Lower bounds from spin-reflection positivity for a seven-site cluster with 11 bonds in the attractive Hubbard model

The seven sites have one orbital each, and the 11 bonds are 1–2–3–4–5–6, 1–6, 2–6, 2–7, 3–6, 4–7 and 5–7. The Hamiltonian is H = −t Σ hᵢⱼ + U Σ nᵢ↑nᵢ↓, where hᵢⱼ = Σσ (c†ᵢσ cⱼσ + h.c.) hops along a bond. Here t = −1 and U = −3, so energies are in units of |t|.

E(N) is the lowest energy of this finite lattice model with N electrons. We certify E(8) and its even neighbours.

Bounds are rounded outwards (lower ones down, upper ones up), unless marked ≈. Differences and percentages come from the printed numbers, and errors marked < are rounded up.

Every multiplet of 8 electrons has a state with four of each spin. Its amplitudes form a 35×35 matrix W, indexed by the up and down occupations a and b. H acts as L(W) = TW + WT + D∘W, where T is the one-body operator for four spinless fermions, ∘ multiplies entries and D(a, b) = −3a·b. So D is minus a Gram matrix.

Replacing a Hermitian W by |W| can't raise that term and changes no other, so some lowest state has W₀ ⪰ 0 (Lieb). If W ≻ 0 and L(W) ⪰ eW, then E(8) tr(W₀W) = tr(W₀L(W)) ≥ e tr(W₀W). This matrix form of Barta's bound needs only 35×35 factorizations for 1,225 amplitudes. The one-electron levels are −2.195, −2, −0.744, 0, 0.263, 1.435 and 3.240. W = 1 has L(W) = 2T − 12, so the lowest four give e ≈ 2×(−4.939) − 12 = −21.878. The best determinant found gives −17.28838 and a converged Lanczos vector −18.08163. Errors below are measured from the latter, as shares of the correlation energy between the two, 0.79325.

The matrix exp(−βT) is a number-projected BCS state, and multiplying its entries by exp(−gD), a Gutzwiller factor, keeps it positive. With tr W² = 1 and δ = 10⁻⁷ added to the diagonal, the largest e and the Rayleigh quotient bracket E(8) (a dash is below −100):

β | g = 0 | g = 0.05 | g = 0.1 | g = 0.2 | g = 0.3
0.3 | [−19.2, −16.9] | [−19.4, −16.6] | [−19.7, −16.2] | [−20.1, −15.4] | [−20.5, −14.6]
0.5 | [−25.8, −17.69] | [−18.69, −17.60] | [−18.90, −17.38] | [−19.4, −16.6] | [−19.9, −15.8]
0.7 | [−64, −17.75] | [−22.7, −17.86] | [−18.50, −17.81] | [−18.98, −17.33] | [−19.5, −16.5]
1.5 | [–, −17.35] | [−42, −17.73] | [−23.4, −17.95] | [−19.1, −17.91] | [−19.01, −17.35]
3 | [–, −17.16] | [−53, −17.59] | [−31, −17.86] | [−25.0, −17.94] | [−24.9, −17.48]
10 | [–, −17.0] | [–, −17.50] | [−76, −17.78] | [−56, −17.89] | [−49, −17.48]

The best lower bound here, at β = 0.7 and g = 0.1, errs by 53%, and the best upper bound, at β = 1.5 and g = 0.1, by 17%. The latter state's own lower bound is worse than that of W = 1. Lanczos vectors grown from W = 1 needn't be positive, so δ is tuned for their lower bounds.

steps | least eigenvalue of W | δ | E(8) ≥ | error | E(8) ≤ | error
4 | −0.02 | 0.1 | −18.87 | 99% | −17.728 | 45%
8 | −8×10⁻⁴ | 0.03 | −18.69 | 77% | −18.042 | 5.0%
12 | 0.002 | 0.01 | −18.77 | 87% | −18.0756 | 0.76%
16 | 0.003 | 0.003 | −18.166 | 11% | −18.08132 | 0.039%
24 | 0.003 | 10⁻⁴ | −18.0849 | 0.41% | −18.08163 | <0.002%

After 58 Lanczos steps, W's eigenvalues begin 0.854, 0.334, 0.226, 0.183 and 0.135. With δ = 10⁻⁷ it proves −18.08164 ≤ E(8) ≤ −18.08163, in 0.01 s. Other sectors go the same way.

N | size of W | free electrons | E(N) ≥ | E(N) ≤ | E(N) − E(N − 2)
2 | 7 | −4.390 | −5.5687 | −5.5686 | –
4 | 21 | −8.390 | −11.0012 | −11.0011 | [−5.4326, −5.4324]
6 | 35 | −9.878 | −14.9228 | −14.9227 | [−3.9217, −3.9215]
8 | 35 | −9.878 | −18.0817 | −18.0816 | [−3.1590, −3.1588]
10 | 21 | −9.352 | −20.8539 | −20.8538 | [−2.7723, −2.7721]
12 | 7 | −6.482 | −22.1906 | −22.1905 | [−1.3368, −1.3366]

So at N = 8 the next pair costs 0.3865 to 0.3869 more than the last, against 0.526 for free electrons.